Choosing operators to bound the splitting between two spin states: one C=N bond and one lone pair of oxazole with its C4–H8 bond stretched to 2.50 Å

Oxazole (C₃H₃NO, SMILES c1cocn1, with its heavy atoms numbered from the left), with its C4–H8 bond stretched from 1.07 to 2.50 Å. Bond lengths in Å: C4–N 1.29. We keep 6 electrons in 5 localized RHF/6-31G orbitals, and freeze the other 30. Filled in the mean field: 1 = σ(C4–N), 2 = p(O), 3 = π(C4–N). Empty: 4 = π*(C4–N), 5 = σ*(C4–N).

Let a_p and b_p remove an up and a down electron from orbital p, and E_pq = a_p†a_q + b_p†b_q. Then H = Σ h_pq E_pq + ½ Σ (pq|rs) (E_pq E_rs − δ_qr E_ps) is defined by these rounded integrals, with h_pq = h_qp and (pq|rs) = (qp|rs) = (rs|pq). Any others are set to zero. That can drop small repulsion integrals, apart from their mean field, which we add to h. With that and the rounding, this H is only a model of the active space. Energies are in millihartree.
h11 = −3515, h22 = −2442, h33 = −2562, h44 = −2257, h55 = −2131, h15 = 48, h23 = −105, h24 = −54, h34 = 19
(11|11) = 809, (11|22) = 301, (11|33) = 547, (11|44) = 523, (11|55) = 720, (22|22) = 679, (22|33) = 278, (22|44) = 359, (22|55) = 313, (33|33) = 491, (33|44) = 465, (33|55) = 526, (44|44) = 491, (44|55) = 526, (55|55) = 697
(12|12) = 2, (13|13) = 62, (14|14) = 25, (15|15) = 163, (23|23) = 11, (24|24) = 58, (25|25) = 3, (34|34) = 132, (35|35) = 27, (45|45) = 38
(11|15) = −40, (11|23) = 13, (11|24) = 58, (11|34) = −29, (22|15) = 38, (22|23) = 9, (22|24) = −119, (22|34) = 50, (33|15) = −44, (33|23) = 2, (33|24) = 48, (33|34) = −54, (44|15) = 3, (44|23) = 16, (44|24) = 32, (44|34) = 4, (55|15) = −36, (55|23) = 14, (55|24) = 55, (55|34) = −25
(12|13) = 4, (12|14) = 6, (12|25) = 2, (12|35) = 6, (12|45) = 4, (13|25) = 10, (13|35) = −4, (13|45) = 44, (14|25) = 3, (14|35) = 25, (14|45) = 5, (15|23) = 27, (15|34) = 112, (23|24) = 7, (23|34) = 33, (25|35) = 2, (25|45) = 9

Let E₁ be the lowest energy of this finite-basis H for 6 electrons with total spin 0 (sector 1), and E₂ that for 6 electrons with total spin 1 (sector 2), in the same orbitals. To bound E₂ − E₁ we need both energies from both sides. ⟨H⟩ is linear in the moments γ_pq = ⟨E_pq⟩ and Γ(pq|rs) = ⟨E_pq E_rs⟩ − δ_qr γ_ps, the spin-free one- and two-electron reduced density matrices (RDMs). As H is real, we can take the state to be real, with γ_pq = γ_qp and Γ(pq|rs) = Γ(rs|pq) = Γ(qp|sr). Minimizing ⟨H⟩ over all values of the moments that meet a chosen set of necessary conditions is a semidefinite program, and gives a lower bound (the variational 2-RDM method, or bootstrap).

Our operators are the excitations E_pq, the triplet excitations M_pq = √6 b_p†a_q, the singlet pairs S_pq = b_q a_p + b_p a_q, the triplet pairs T_pq = √6 a_q a_p, the hole pairs S† and T†, and c_p = √2 a_p and c†. The square roots only clear fractions. Averaging a state over all directions of its spin leaves γ and Γ unchanged, so we always do so, for trial states too. Then γ and Γ determine the averages of our operators' products. Normal ordering gives
⟨E_pq†E_rs⟩ = δ_pr γ_qs + Γ(qp|rs)
⟨M_pq†M_rs⟩ = 3δ_pr γ_qs − Γ(qp|rs) − 2Γ(qs|rp)

The N-representability conditions that we impose are:
- Sum rules, two for the number of electrons and one for the total spin: in sector 1, Σ γ_pp = 6, Σ_r Γ(pq|rr) = 5γ_pq and Σ_r Γ(pr|rq) = −γ_pq, and in sector 2, Σ γ_pp = 6, Σ_r Γ(pq|rr) = 5γ_pq and Σ Γ(pq|qp) = −10.
- Box bounds: 0 ≤ γ_pp ≤ 2, 0 ≤ Γ(pp|qq) ≤ 4, and any other γ is within ±1 and Γ within ±2.
- ⟨A†A⟩ ≥ 0 for each single operator A above.
- The square O†O has ⟨O†O⟩ ≥ 0 for every real combination O of the operators in a chosen basis, so that their moment matrix ⟨A†B⟩ is positive semidefinite. It has a block for each type of operator, and the constant 1 counts as type E. Complete blocks give the P (S, T), Q (S†, T†) and G (E, M) conditions.

This H is small enough to diagonalize, so we do that first. To make a trial state for each sector, we take the main kets of its exact lowest state, and optimize and round their amplitudes. Each trial state, which we don't normalize, gives an upper bound. In its kets, pq creates the singlet pair a_p†b_q† + a_q†b_p†, pp creates a_p†b_p†, and a lone p creates a_p†.
ψ₁ = 200|11 22 33⟩ − 29|11 22 44⟩ − 11|22 33 55⟩ − 7|11 33 44⟩ − 6|15 22 34⟩ + 4|11 22 34⟩ + 4|13 22 45⟩ − 3|11 22 55⟩ + 3|22 44 55⟩ − 2|11 23 44⟩ − 2|22 33 44⟩ + |15 22 44⟩
Its energy is U₁ ≈ −10753.668, and its correlation energy, counted from its first ket, is 49. The orbitals hold 1.99, 2.00, 1.95, 0.05 and 0.01 electrons.

ψ₂ = 100|11 22 3 4⟩ − 24|11 33 2 4⟩ − 6|22 55 3 4⟩ + 5|22 33 1 5⟩ − 3|15 22 3 4⟩ − 2|22 44 1 5⟩ − |15 44 2 3⟩ + |33 55 2 4⟩
Its energy is U₂ ≈ −10482.090, and its correlation energy, counted from the determinant of its most occupied natural orbitals, is 12.6. The orbitals hold 1.99, 1.95, 1.06, 1.00 and 0.01 electrons, each rounded separately. We also solve each sector with complete blocks beforehand, and use those bounds and the exact energies to decide when to stop.

Each sector's gap is its U minus its lower bound, a gain is a rise of that bound, and the window on E₂ − E₁ is the sum of the two gaps. We use one basis for both sectors. We start from 50 operators, and add 4 by a quick search in sector 1 that, after each solve, takes the candidate with the highest estimated gain per operator. That gives this basis:
Complete blocks: S, S†, T, T†
Block E: E15, E34, E43, E51
The bounds are then −10762.79 and −10509.09.

At each step we look for single operators or groups of up to three that would rule out either sector's minimizer, and shortlist them by cheap estimates that use the trial states. We try each candidate by solving both sectors again, and keep the one that narrows the window most per operator. Those that we show or work through are picked afterwards: the winner, the best for each sector alone, and a sample that favours the better ones. We give each with the lowest eigenvalue that its block would have at each sector's minimizer. It can gain only where that is negative. Choices are made before rounding, and ties or very near ties are broken arbitrarily. Gains, losses and computed bounds follow from the rounded gaps, so a very small gain or loss shows as zero. Moments, matrix entries, weights and other diagnostics are each rounded from unrounded values, so they can disagree in the last digits, or show as zero when small. Numbers are computed in floating point unless they are called proved. Proved bounds are rounded outwards, and their differences come from the printed numbers. By the minimizer we mean the optimal moments, taken near their analytic centre if they aren't unique.

Step 1. The gaps are 9.12 and 27.00. We try 18 candidates, and show 8.
The minimizer in sector 2 has Γ(15|44) = −0.29 (−0.05 in ψ₂; coefficient 6 in ⟨H⟩, counting every term with this moment), γ11 = 1.96, γ44 = 0.98, γ55 = 0.04, Γ(15|15) = −0.22, Γ(15|51) = 0.00 and Γ(44|44) = 0.00. For O = E15 + 0.3 E44 + 0.2 E51,
⟨O†O⟩ = [γ55 + Γ(15|51)] + 0.09[γ44 + Γ(44|44)] + 0.04[γ11 + Γ(15|51)] + 0.72Γ(15|44) + 0.4Γ(15|15) = 0.040 + 0.088 + 0.078 − 0.209 − 0.088 = −0.091, against 0.10 in ψ₂.
add | eigenvalue in sector 1 | in sector 2 | gain in sector 1 | in sector 2
E11, E44 | −0.017 | −0.23 | 3.17 | 12.98
E13, E14 | −0.0037 | −0.0034 | 0.27 | 0.08
E13, E41, E45 | 0 | −0.082 | 0.00 | 2.89
E23 | −0.0029 | −0.058 | 0.44 | 10.68
E32 | −0.0022 | −0.012 | 0.24 | 0.85
E33, E44 | −0.017 | −0.34 | 3.16 | 13.35
E42 | −0.0023 | −0.019 | 0.25 | 0.99
E44 | −0.0085 | −0.10 | 1.98 | 12.07
We keep E44, which counts the electrons in π*(C4–N).

The dual solution is a certificate: it writes ⟨H⟩ as the bound plus nonnegative terms, such as weighted squares. A term's slack is its value in ψ, so the slacks add up to the gap and show where the bound, or ψ, falls short. In a tight certificate, an operator's square can therefore have a large weight only if the operator nearly annihilates ψ. A certificate's split into squares isn't unique, so squares that we quote in different places can come from different splits.

Step 2. The gaps are 7.14 and 14.93. We try 16 candidates, and show 7.
Sector 1. Slack in each block or other part of the certificate, leaving out any that rounds to zero: single operators 0.7, E 0.9, S 0.5, S† 3.4, T† 1.6.
Sector 2. Slack by part: single operators 1.2, E 1.9, S 2.6, S† 5.6, T 0.6, T† 3.0.
The minimizer in sector 2 has Γ(23|34) = −0.06 (0.00 in ψ₂; coefficient 66 in ⟨H⟩) and Γ(15|34) = −0.021 (−0.005 in ψ₂; coefficient 224 in ⟨H⟩). For A = E15, B = E23 and C = E43,
⟨A†A⟩ = γ55 + Γ(15|51) = 0.028
⟨A†B⟩ = Γ(15|32) = −0.0202, ⟨B†B⟩ = γ33 + Γ(23|32) = 0.060
⟨A†C⟩ = Γ(15|34) = −0.021, ⟨B†C⟩ = Γ(23|34) = −0.059, ⟨C†C⟩ = γ33 + Γ(34|43) = 0.107
So O = A + 0.9B + 0.7C has ⟨O†O⟩ = −0.011, against 0.053 in ψ₂.
add | eigenvalue 1 | eigenvalue 2 | gain 1 | gain 2
E11 | −0.013 | −0.040 | 1.19 | 0.91
E23 | −0.0034 | −0.021 | 0.17 | 1.31
E24 | −0.0026 | −0.034 | 0.03 | 1.40
E31, E45 | −0.0037 | −0.019 | 0.26 | 2.48
E33 | −0.013 | −0.067 | 1.18 | 1.28
E42 | −0.0022 | −0.024 | 0.22 | 0.82
M11, M43, M44 | −0.0090 | 0.039 | 0.22 | 0.00
We keep E33, which counts the electrons in π(C4–N).

Step 3. The gaps are 5.96 and 13.65. We try 16 candidates, and show 9.
Sector 2. Terms with most slack, taking at most one from each block: the square of S14† + 0.32 S12† + 0.17 S13† + 0.14 S35† + … with weight 166 has 2.1; the square of T15† + 0.09 T23† + 0.07 T24† + 0.07 T34† with weight 158 has 1.8.
The minimizer in sector 2 has Γ(23|34) = −0.04 (0.00 in ψ₂; coefficient 66 in ⟨H⟩) and Γ(15|34) = −0.023 (−0.005 in ψ₂; coefficient 224 in ⟨H⟩). For A = E15, B = E23, C = E43 and D = E51,
⟨A†A⟩ = γ55 + Γ(15|51) = 0.027
⟨A†B⟩ = Γ(15|32) = −0.016, ⟨B†B⟩ = γ33 + Γ(23|32) = 0.058
⟨A†C⟩ = Γ(15|34) = −0.023, ⟨B†C⟩ = Γ(23|34) = −0.044, ⟨C†C⟩ = γ33 + Γ(34|43) = 0.10
⟨A†D⟩ = Γ(15|15) = −0.188, ⟨B†D⟩ = Γ(15|23) = −0.08, ⟨C†D⟩ = Γ(15|43) = 0.00, ⟨D†D⟩ = γ11 + Γ(15|51) = 1.97
So O = A + 0.6B + 0.4C + 0.1D has ⟨O†O⟩ = −0.022, against 0.016 in ψ₂.
add | eigenvalue 1 | eigenvalue 2 | gain 1 | gain 2
E11 | −0.00031 | −0.0020 | 0.03 | 0.13
E11, E24, E55 | −0.0013 | −0.046 | 0.04 | 2.15
E14, E35, E53 | −0.0064 | −0.042 | 0.87 | 0.75
E22 | −0.00010 | −0.0034 | 0.01 | 0.12
E23 | −0.0037 | −0.018 | 0.19 | 1.12
E24 | −0.0012 | −0.030 | 0.01 | 0.90
E25, E45 | −0.00039 | −0.028 | 0.01 | 0.60
E31, E45 | −0.0032 | −0.016 | 0.16 | 1.75
E42 | −0.0020 | −0.016 | 0.22 | 0.54
We keep E23, which moves an electron from π(C4–N) to p(O). Since E23 puts an electron into the nearly full p(O), it nearly annihilates ψ₂, and its square averages to only 0.054 there. The new certificate in sector 2 has E23 in the square of E15 + 0.27 E34 + 0.23 E43 + 0.13 E23 + 0.1 E51 + …, with weight 350, and its cross terms with E23 supply 9.0 of the coefficient 54 of Γ(15|23) in ⟨H⟩.

Step 4. The gaps are 5.77 and 12.53. We try 14 candidates, and show 7.
The minimizer in sector 2 has Γ(15|24) = 0.06 (−0.02 in ψ₂; coefficient 0 in ⟨H⟩) and Γ(15|34) = −0.017 (−0.005 in ψ₂; coefficient 224 in ⟨H⟩). For A = E15, B = E43 and C = E42,
⟨A†A⟩ = γ55 + Γ(15|51) = 0.0230
⟨A†B⟩ = Γ(15|34) = −0.0168, ⟨B†B⟩ = γ33 + Γ(34|43) = 0.094
⟨A†C⟩ = Γ(15|24) = 0.061, ⟨B†C⟩ = γ23 + Γ(24|43) = 0.224, ⟨C†C⟩ = γ22 + Γ(24|42) = 0.95
So O = A + 0.7B − 0.2C has ⟨O†O⟩ = −0.0036, against 0.015 in ψ₂.
add | eigenvalue 1 | eigenvalue 2 | gain 1 | gain 2
E13, E25, E45 | 0 | −0.041 | 0.00 | 0.93
E13, E45 | 0 | −0.036 | 0.00 | 0.80
E14, E35 | −0.0042 | −0.035 | 0.47 | 0.49
E14, E35, E53 | −0.0063 | −0.035 | 0.86 | 0.51
E24 | −0.0023 | −0.022 | 0.03 | 0.45
E24, E42 | −0.0082 | −0.031 | 0.29 | 0.73
E42 | −0.0023 | −0.020 | 0.25 | 0.49
We keep E42, which moves an electron from p(O) to π*(C4–N). The new certificate in sector 2 has E42 in the square of E15 + 0.71 E34 + 0.29 E43 − 0.03 E42 + …, with weight 138.

Step 5. The gaps are 5.52 and 12.04. We try 13 candidates, and show 8.
Sector 1. Terms with most slack: the square of T14† + 0.48 T35† + 0.06 T12† + … with weight 93 has 0.7; the square of S14† + 0.25 S12† + 0.12 S25† − 0.06 S13† + … with weight 96 has 0.6; the square of E15 + 0.47 E34 + 0.15 E43 + 0.11 E51 + … with weight 457 has 0.5.
The minimizer in sector 2 has Γ(45|54) = −0.022 (−0.005 in ψ₂; coefficient 38 in ⟨H⟩), Γ(13|45) = −0.12 (−0.05 in ψ₂; coefficient 88 in ⟨H⟩), γ11 = 1.98, γ55 = 0.022 and Γ(13|31) = −1.06. For O = E45 + 0.1 E31,
⟨O†O⟩ = [γ55 + Γ(45|54)] + 0.01[γ11 + Γ(13|31)] + 0.2Γ(13|45) = 0.0000 + 0.0092 − 0.0240 = −0.0148, against 0.0064 in ψ₂.
add | eigenvalue 1 | eigenvalue 2 | gain 1 | gain 2
1 | −0.00014 | −0.0082 | 0.01 | 0.33
E11 | −0.00041 | −0.0071 | 0.03 | 0.34
E13, E31, E45 | −0.0037 | −0.044 | 0.22 | 2.05
E14, E31, E45 | −0.0041 | −0.015 | 0.24 | 1.30
E24 | −0.0023 | −0.014 | 0.04 | 0.24
E31, E45 | −0.0036 | −0.015 | 0.22 | 1.30
E32 | −0.0013 | −0.0032 | 0.05 | 0.13
E55 | −0.00039 | −0.00056 | 0.03 | 0.10
We keep E31 and E45. To see why E45 and E31 go together, note that E45|22 33 1 5⟩ = −E31|11 22 3 4⟩. These kets have amplitudes 5 and 100 in ψ₂, so they cancel in E45 + 0.05 E31. Its square averages to 0.0042 in ψ₂, against 0.0067 for E45 alone. The new certificate in sector 2 has E31 in the square of E45 + 0.1 E31, with weight 127, and its cross terms with E31 supply 25 of the coefficient 88 of Γ(13|45) in ⟨H⟩.

Step 6. The gaps are 5.30 and 10.74. We try 22 candidates, and show 9.
Sector 1. Slack by part: single operators 0.7, E 0.8, S 0.7, S† 2.4, T† 0.7.
The minimizer in sector 1 has Γ(13|45) = −0.032 (−0.027 in ψ₁; coefficient 88 in ⟨H⟩) and Γ(14|41) = −0.055 (−0.051 in ψ₁; coefficient 25 in ⟨H⟩). For A = E45, B = E14 and C = E31,
⟨A†A⟩ = γ55 + Γ(45|54) = 0.0188
⟨A†B⟩ = Γ(14|54) = 0.0010, ⟨B†B⟩ = γ44 + Γ(14|41) = 0.0012
⟨A†C⟩ = Γ(13|45) = −0.0321, ⟨B†C⟩ = Γ(13|14) = 0.0009, ⟨C†C⟩ = γ11 + Γ(13|31) = 0.0548
So O = A − 0.8B + 0.6C has ⟨O†O⟩ = −0.0017, against 0.0018 in ψ₁.
add | eigenvalue 1 | eigenvalue 2 | gain 1 | gain 2
E11 | −0.00074 | −0.011 | 0.05 | 0.35
E12 | −0.000074 | −0.0060 | 0.00 | 0.42
E13 | −0.000023 | −0.032 | 0.00 | 0.75
E14 | −0.00087 | 0 | 0.02 | 0.00
E14, E35, E41 | −0.0063 | −0.041 | 0.79 | 1.88
E14, E35, E53 | −0.0072 | −0.041 | 0.82 | 1.08
E25 | −0.0024 | −0.0045 | 0.05 | 0.02
E35 | −0.0014 | −0.013 | 0.02 | 0.36
M14, M35 | 0.021 | −0.016 | 0.00 | 0.12
We keep E14, E35 and E41.

Step 7. The gaps are 4.51 and 8.86. We try 21 candidates, and show 7.
The minimizer in sector 1 has Γ(25|54) = −0.004 (0.000 in ψ₁; coefficient 18 in ⟨H⟩) and Γ(25|52) = −0.0167 (−0.0141 in ψ₁; coefficient 3 in ⟨H⟩). For A = E25, B = E45 and C = E31,
⟨A†A⟩ = γ55 + Γ(25|52) = 0.0001
⟨A†B⟩ = Γ(25|54) = −0.0039, ⟨B†B⟩ = γ55 + Γ(45|54) = 0.0163
⟨A†C⟩ = Γ(13|25) = 0.0014, ⟨B†C⟩ = Γ(13|45) = −0.0291, ⟨C†C⟩ = γ11 + Γ(13|31) = 0.053
So O = A + 0.8B + 0.4C has ⟨O†O⟩ = −0.0047, against 0.0010 in ψ₁.
add | eigenvalue 1 | eigenvalue 2 | gain 1 | gain 2
E21 | −0.000089 | −0.010 | 0.00 | 0.23
E22 | −0.00027 | −0.0022 | 0.03 | 0.03
E24 | −0.00077 | −0.0076 | 0.02 | 0.17
E25 | −0.0037 | −0.010 | 0.12 | 0.23
E32 | −0.0019 | −0.0041 | 0.07 | 0.08
E53 | −0.0023 | −0.000032 | 0.28 | 0.00
M15, M34, M51 | 0.0075 | −0.016 | 0.00 | 0.78
We keep E25, which moves an electron from σ*(C4–N) to p(O). Since E25 takes an electron from the nearly empty σ*(C4–N), it nearly annihilates ψ₂, and its square averages to only 0.0002 there. The new certificate in sector 2 has E25 in the square of E25 + 0.1 E14 + 0.06 E45 + 0.05 E35 + …, with weight 170.

Step 8. The gaps are 4.39 and 8.63. We try 20 candidates, and show 7.
Sector 2. Terms with most slack: the square of S14† + 0.46 S12† − 0.33 S13† + 0.15 S35† + … with weight 153 has 1.3; the square of E45 + 0.1 E31 − 0.09 E35 + 0.05 E25 + … with weight 209 has 1.2; the square of T15† + 0.05 T24† + … with weight 166 has 0.9.
The minimizer in sector 2 has Γ(12|41) = 0.019 (0.000 in ψ₂; coefficient 12 in ⟨H⟩). For A = E14 and B = E12,
⟨A†A⟩ = γ44 + Γ(14|41) = 0.00430
⟨A†B⟩ = γ24 + Γ(12|41) = 0.00790, ⟨B†B⟩ = γ22 + Γ(12|21) = 0.0129
So O = A − 0.6B has ⟨O†O⟩ = −0.00054, against 0.0086 in ψ₂.
add | eigenvalue 1 | eigenvalue 2 | gain 1 | gain 2
E12 | −0.000042 | −0.00076 | 0.00 | 0.02
E13, E54 | −0.0071 | −0.0018 | 0.31 | 0.15
E24 | −0.0029 | −0.0034 | 0.04 | 0.07
E53 | −0.0025 | −0.0010 | 0.30 | 0.08
E55 | −0.00032 | −0.00026 | 0.04 | 0.03
M15, M34, M51 | 0.0072 | −0.019 | 0.00 | 0.78
M31, M45, M54 | −0.0087 | 0.027 | 0.24 | 0.00
We keep E53, which moves an electron from π(C4–N) to σ*(C4–N). Note that E35|11 22 55⟩ = E53|11 22 33⟩. These kets have amplitudes −3 and 200 in ψ₁, so they cancel in E35 + 0.015 E53. Its square averages to 0.00067 in ψ₁, against 0.0011 for E35 alone. The new certificate in sector 1 has E53 in the square of E35 + 0.48 E14 + 0.17 E25 + 0.03 E53 + …, with weight 138, and its cross terms with E53 supply 7.8 of the coefficient 27 of Γ(35|35) in ⟨H⟩.

Step 9. The gaps are 4.09 and 8.55. We try 18 candidates, and show 7.
The minimizer in sector 2 has Γ(13|45) = −0.09 (−0.05 in ψ₂; coefficient 88 in ⟨H⟩). For A = E45, B = E21 and C = E31,
⟨A†A⟩ = γ55 + Γ(45|54) = 0.0108
⟨A†B⟩ = Γ(12|45) = 0.0143, ⟨B†B⟩ = γ11 + Γ(12|21) = 0.051
⟨A†C⟩ = Γ(13|45) = −0.094, ⟨B†C⟩ = Γ(12|31) = −0.212, ⟨C†C⟩ = γ11 + Γ(13|31) = 0.946
So O = A + 0.8B + 0.3C has ⟨O†O⟩ = −0.0067, against 0.0061 in ψ₂.
add | eigenvalue 1 | eigenvalue 2 | gain 1 | gain 2
E11 | −0.00023 | −0.00072 | 0.03 | 0.01
E11, E22, E32 | −0.0014 | −0.0074 | 0.16 | 0.32
E13, E54 | −0.0061 | −0.0016 | 0.22 | 0.13
E21 | −0.0010 | −0.0066 | 0.11 | 0.20
E32 | −0.00081 | −0.0043 | 0.02 | 0.13
M15, M34, M51 | 0.0053 | −0.021 | 0.00 | 0.79
M22, M32 | −0.0016 | 0.018 | 0.11 | 0.00
We keep E21, which moves an electron from σ(C4–N) to p(O). Note that E21|11 33 2 4⟩ = E31|11 22 3 4⟩. These kets have amplitudes −24 and 100 in ψ₂, so they cancel in E21 + 0.24 E31. Its square averages to 0.00026 in ψ₂, against 0.054 for E21 alone. The new certificate in sector 2 has E21 in the square of E25 + 0.69 E14 − 0.53 E21 − 0.13 E31 − 0.09 E45 + …, with weight 76, and its cross terms with E21 supply 7.4 of the coefficient 8 of Γ(12|45) in ⟨H⟩.

Step 10. The gaps are 3.98 and 8.35. We try 17 candidates, and show 9.
Sector 1. Terms with most slack: the square of S14† − 0.34 S13† − 0.12 S35† + 0.1 S12† + … with weight 93 has 0.6; the square of T15† − 0.61 T34† − 0.32 T23† + 0.08 T24† with weight 55 has 0.43.
The minimizer in sector 2 has Γ(15|15) = −0.17 (−0.12 in ψ₂; coefficient 163 in ⟨H⟩). For A = E24, B = E15, C = E51 and D = E44,
⟨A†A⟩ = γ44 + Γ(24|42) = 0.0003
⟨A†B⟩ = Γ(15|42) = 0.0007, ⟨B†B⟩ = γ55 + Γ(15|51) = 0.0189
⟨A†C⟩ = Γ(15|24) = −0.029, ⟨B†C⟩ = Γ(15|15) = −0.169, ⟨C†C⟩ = γ11 + Γ(15|51) = 1.99
⟨A†D⟩ = Γ(24|44) = −0.012, ⟨B†D⟩ = Γ(15|44) = −0.054, ⟨C†D⟩ = Γ(15|44) = −0.05, ⟨D†D⟩ = γ44 + Γ(44|44) = 1.00
So O = A + 0.8B + 0.1C + 0.06D has ⟨O†O⟩ = −0.0030, against 0.0042 in ψ₂.
add | eigenvalue 1 | eigenvalue 2 | gain 1 | gain 2
1 | −0.000033 | −0.0017 | 0.00 | 0.05
E11, E24, E32 | −0.0036 | −0.0054 | 0.19 | 0.54
E13, E54 | −0.0060 | −0.00050 | 0.24 | 0.03
E22 | −0.000014 | −0.0031 | 0.00 | 0.06
E24 | −0.0034 | −0.0027 | 0.07 | 0.33
E32 | −0.00080 | −0.0036 | 0.02 | 0.06
E54 | −0.00082 | −0.000018 | 0.07 | 0.00
M15, M34, M51 | 0.0058 | −0.019 | 0.00 | 1.03
M31, M45, M54 | −0.0054 | 0.031 | 0.10 | 0.00
We keep E24, which moves an electron from π*(C4–N) to p(O).

Step 11. The gaps are 3.91 and 8.02. We try 15 candidates, and show 7.
The minimizer in sector 1 has Γ(24|42) = −0.0524 (−0.0497 in ψ₁; coefficient 58 in ⟨H⟩). For A = E24, B = E55 and C = E42,
⟨A†A⟩ = γ44 + Γ(24|42) = 0.00318
⟨A†B⟩ = Γ(24|55) = 0.0029, ⟨B†B⟩ = γ55 + Γ(55|55) = 0.027
⟨A†C⟩ = Γ(24|24) = −0.0769, ⟨B†C⟩ = Γ(24|55) = 0.003, ⟨C†C⟩ = γ22 + Γ(24|42) = 1.94
So O = A − 0.1B + 0.04C has ⟨O†O⟩ = −0.00020, against 0.00047 in ψ₁.
add | eigenvalue 1 | eigenvalue 2 | gain 1 | gain 2
E13, E54 | −0.0060 | −0.00039 | 0.25 | 0.03
E22 | −0.00022 | −0.0036 | 0.02 | 0.07
E52 | −0.000049 | −0.000052 | 0.01 | 0.01
E54 | −0.00089 | −0.000034 | 0.07 | 0.00
E55 | −0.00056 | −0.00038 | 0.06 | 0.05
M15, M34, M51 | 0.0055 | −0.017 | 0.00 | 1.07
M15, M43, M51 | −0.0022 | −0.0043 | 0.06 | 0.10
We keep M15, M34 and M51. Note that M15|22 55 3 4⟩ = −M51|11 22 3 4⟩. These kets have amplitudes −6 and 100 in ψ₂, so they cancel in M15 − 0.06 M51. Its square averages to 0.0056 in ψ₂, against 0.026 for M15 alone. The new certificate in sector 2 has M51 in the square of M15 − 0.08 M51 − 0.07 M34, with weight 121, and its cross terms with M51 supply 57 of the coefficient 163 of Γ(15|15) in ⟨H⟩.

Step 12. The gaps are 3.91 and 6.95. We try 24 candidates, and show 7.
The minimizer in sector 1 has Γ(14|35) = −0.03 (0.02 in ψ₁; coefficient 50 in ⟨H⟩). For A = M15, B = M34, C = M43 and D = M51,
⟨A†A⟩ = 3γ55 − 2Γ(11|55) − Γ(15|51) = 0.034
⟨A†B⟩ = −2Γ(13|45) − Γ(15|43) = 0.022, ⟨B†B⟩ = 3γ44 − 2Γ(33|44) − Γ(34|43) = 0.142
⟨A†C⟩ = −2Γ(14|35) − Γ(15|34) = 0.22, ⟨B†C⟩ = −3Γ(34|34) = 0.88, ⟨C†C⟩ = 3γ33 − 2Γ(33|44) − Γ(34|43) = 5.82
⟨A†D⟩ = −3Γ(15|15) = 0.41, ⟨B†D⟩ = −2Γ(14|35) − Γ(15|34) = 0.22, ⟨C†D⟩ = −2Γ(13|45) − Γ(15|43) = 0.02, ⟨D†D⟩ = 3γ11 − 2Γ(11|55) − Γ(15|51) = 5.94
So O = A + B − 0.2C − 0.1D has ⟨O†O⟩ = −0.053, against 0.012 in ψ₁.
add | eigenvalue 1 | eigenvalue 2 | gain 1 | gain 2
1 | −0.00013 | −0.0028 | 0.00 | 0.14
E12 | −0.000078 | −0.00024 | 0.01 | 0.02
E22 | −0.00022 | −0.0043 | 0.02 | 0.16
E55 | −0.00056 | −0.00030 | 0.06 | 0.01
M31, M45 | −0.0021 | 0 | 0.04 | 0.00
M31, M45, M54 | −0.0056 | 0 | 0.13 | 0.00
M43 | −0.027 | −0.0078 | 1.09 | 0.61
We keep M43, which moves an electron from π(C4–N) to π*(C4–N) and flips its spin. Note that M34|11 22 44⟩ = −M43|11 22 33⟩. These kets have amplitudes −29 and 200 in ψ₁, so they cancel in M34 − 0.14 M43. Its square averages to 0.0037 in ψ₁, against 0.13 for M34 alone. The new certificate in sector 1 has M43 in the square of M15 + 0.68 M34 − 0.13 M43 − 0.08 M51, with weight 51, and its cross terms with M43 supply 26 of the coefficient 132 of Γ(34|34) in ⟨H⟩.

Step 13. The gaps are 2.823 and 6.34. We try 24 candidates, and show 6.
Sector 2. Terms with most slack: the square of S13† − 0.2 S25† − 0.17 S12† − 0.09 S35† + … with weight 202 has 0.9; the square of E15 + 0.36 E34 + 0.31 E43 + 0.21 E24 + … with weight 285 has 0.7.
The minimizer in sector 2 has Γ(15|23) = −0.05 (0.00 in ψ₂; coefficient 54 in ⟨H⟩) and Γ(22|55) = 0.035 (0.023 in ψ₂). For A = M25, B = M21 and C = M31,
⟨A†A⟩ = 3γ55 − 2Γ(22|55) − Γ(25|52) = 0.0010
⟨A†B⟩ = 3γ15 − Γ(12|25) − 2Γ(15|22) = −0.0171, ⟨B†B⟩ = 3γ11 − 2Γ(11|22) − Γ(12|21) = 0.154
⟨A†C⟩ = −Γ(13|25) − 2Γ(15|23) = 0.095, ⟨B†C⟩ = −2Γ(11|23) − Γ(12|31) = −0.650, ⟨C†C⟩ = 3γ11 − 2Γ(11|33) − Γ(13|31) = 2.80
So O = A − 0.6B − 0.17C has ⟨O†O⟩ = −0.0070, against 0.0029 in ψ₂.
add | eigenvalue 1 | eigenvalue 2 | gain 1 | gain 2
E13, E54 | −0.0082 | −0.000028 | 0.588 | 0.00
E32 | −0.0040 | −0.0056 | 0.163 | 0.26
E52 | −0.000045 | −0.000078 | 0.006 | 0.01
M11, M24, M55 | −0.00053 | −0.0021 | 0.011 | 0.08
M21, M25, M31 | 0 | −0.0049 | 0.000 | 0.07
M32 | −0.00022 | −0.00089 | 0.013 | 0.07
We keep E32, which moves an electron from p(O) to π(C4–N).

Step 14. The gaps are 2.660 and 6.08. We try 24 candidates, and show 10.
Sector 2. Slack by part: E 2.1, M 0.6, S 0.6, S† 2.1, T† 0.7.
The minimizer in sector 1 has Γ(13|45) = −0.0291 (−0.0271 in ψ₁; coefficient 88 in ⟨H⟩) and Γ(45|45) = 0.009 (0.005 in ψ₁; coefficient 38 in ⟨H⟩). For A = E45, B = E31 and C = E54,
⟨A†A⟩ = γ55 + Γ(45|54) = 0.0167
⟨A†B⟩ = Γ(13|45) = −0.0291, ⟨B†B⟩ = γ11 + Γ(13|31) = 0.0517
⟨A†C⟩ = Γ(45|45) = 0.0094, ⟨B†C⟩ = Γ(13|54) = −0.0003, ⟨C†C⟩ = γ44 + Γ(45|54) = 0.056
So O = A + 0.6B − 0.2C has ⟨O†O⟩ = −0.0011, against 0.0027 in ψ₁.
add | eigenvalue 1 | eigenvalue 2 | gain 1 | gain 2
1 | −0.0011 | −0.0015 | 0.091 | 0.15
E11, E22, E55 | −0.0040 | −0.0066 | 0.336 | 0.67
E11, E55 | −0.0038 | −0.0055 | 0.133 | 0.46
E13, E54 | −0.0085 | −0.00021 | 0.602 | 0.02
E54 | −0.0012 | −0.000015 | 0.201 | 0.00
M22 | 0 | −0.00076 | 0.000 | 0.07
M23, M24, M33 | −0.0055 | −0.0029 | 0.166 | 0.15
M44 | −0.0028 | −0.00011 | 0.060 | 0.01
M44, M55 | −0.0068 | −0.00012 | 0.104 | 0.01
M55 | −0.00020 | −0.000005 | 0.009 | 0.00
We keep E11, E22 and E55. The sum E11 + E55 counts the electrons in σ(C4–N) and σ*(C4–N) together, and that number fluctuates much less than its parts: its variance is 0 in ψ₂, against 0.018 for E11 alone. The new certificate in sector 2 has E11 in the square of E11 + 0.93 E55 − 0.62 E44 − 0.48 E33 + …, with weight 96.

Step 15. The gaps are 2.324 and 5.41. We try 19 candidates, and show 7.
The minimizer in sector 1 has Γ(22|44) = 0.103 (0.099 in ψ₁) and Γ(14|25) = −0.025 (0.000 in ψ₁; coefficient 6 in ⟨H⟩). For A = M24, B = M15, C = M42 and D = M51,
⟨A†A⟩ = 3γ44 − 2Γ(22|44) − Γ(24|42) = 0.0085
⟨A†B⟩ = −2Γ(12|45) − Γ(15|42) = −0.0016, ⟨B†B⟩ = 3γ55 − 2Γ(11|55) − Γ(15|51) = 0.027
⟨A†C⟩ = −3Γ(24|24) = 0.230, ⟨B†C⟩ = −2Γ(14|25) − Γ(15|24) = 0.042, ⟨C†C⟩ = 3γ22 − 2Γ(22|44) − Γ(24|42) = 5.84
⟨A†D⟩ = −2Γ(14|25) − Γ(15|24) = 0.042, ⟨B†D⟩ = −3Γ(15|15) = 0.359, ⟨C†D⟩ = −2Γ(12|45) − Γ(15|42) = 0.00, ⟨D†D⟩ = 3γ11 − 2Γ(11|55) − Γ(15|51) = 5.94
So O = A + 0.6B − 0.04C − 0.04D has ⟨O†O⟩ = −0.0059, against 0.00060 in ψ₁.
add | eigenvalue 1 | eigenvalue 2 | gain 1 | gain 2
E13 | −0.0013 | −0.00082 | 0.208 | 0.04
E13, E54 | −0.0081 | −0.0014 | 0.645 | 0.06
E52 | −0.00034 | −0.00023 | 0.033 | 0.02
E54 | −0.0016 | −0.00040 | 0.300 | 0.02
M24 | −0.0022 | −0.0026 | 0.099 | 0.10
M24, M42 | −0.0058 | −0.0027 | 0.158 | 0.11
M32 | −0.00018 | −0.0013 | 0.013 | 0.13
We keep E13 and E54. The new certificate in sector 1 has E54 in the square of E45 − 0.79 E13 + 0.58 E31 − 0.46 E54 + …, with weight 62, and its cross terms with E54 supply 45 of the coefficient 88 of Γ(13|45) in ⟨H⟩.

With 23 operators added, the gaps are 1.679 and 5.35. We stop here, because little is left to gain in this way. Complete blocks would leave 1.176 and 4.86. This is what each of the earlier choices is now worth:
operators | loss in sector 1 if removed | in sector 2
E44 | 0.289 | 0.20
E33 | 0.296 | 0.20
E23 | 0.015 | 0.02
E42 | 0.352 | 0.60
E31, E45 | 1.166 | 0.82
E14, E35, E41 | 1.80 | 0.61
E25 | 0.182 | 0.22
E53 | 0.053 | 0.05
E21 | 0.037 | 0.54
E24 | 0.157 | 0.57
M15, M34, M51 | 1.60 | 2.34
M43 | 1.60 | 0.76
E32 | 0.192 | 0.14
E11, E22, E55 | 0.379 | 0.71

The sum-of-squares certificate for the conditions that we chose, rounded to rational numbers and verified in exact arithmetic, proves E₁ ≥ −10755.348. These are some of its main squares:
weight | operator | slack
626 | E15 + 0.23 E34 + 0.12 E43 + 0.08 E51 + … | 0.27
181 | E45 + 0.56 E31 − 0.23 E13 − 0.16 E54 + … | 0.16
175 | E34 + 0.14 E43 + 0.08 E51 − 0.06 E33 + … | 0.25
101 | M15 + 0.39 M34 − 0.08 M43 − 0.07 M51 | 0.05

The sum-of-squares certificate for the conditions that we chose, rounded to rational numbers and verified in exact arithmetic, proves E₂ ≥ −10487.44. These are some of its main squares:
weight | operator | slack
314 | E15 + 0.31 E34 + 0.27 E43 + 0.27 E24 + … | 0.5
192 | M15 − 0.08 M51 − 0.05 M34 − 0.03 M43 | 0.7
118 | E45 + 0.72 E21 − 0.51 E14 + 0.23 E31 + … | 0.4
82 | S14† − 0.97 S25† − 0.17 S35† + … | 0.3

With the trial states, we have proved −10755.35 ≤ E₁ ≤ −10753.66 and −10487.44 ≤ E₂ ≤ −10482.09, and so 266.22 ≤ E₂ − E₁ ≤ 273.26. In particular, sector 1 is the lower. This holds for this rounded H, and is not a bound for the real molecule. Our earlier diagonalization gave E₂ − E₁ ≈ 271.15.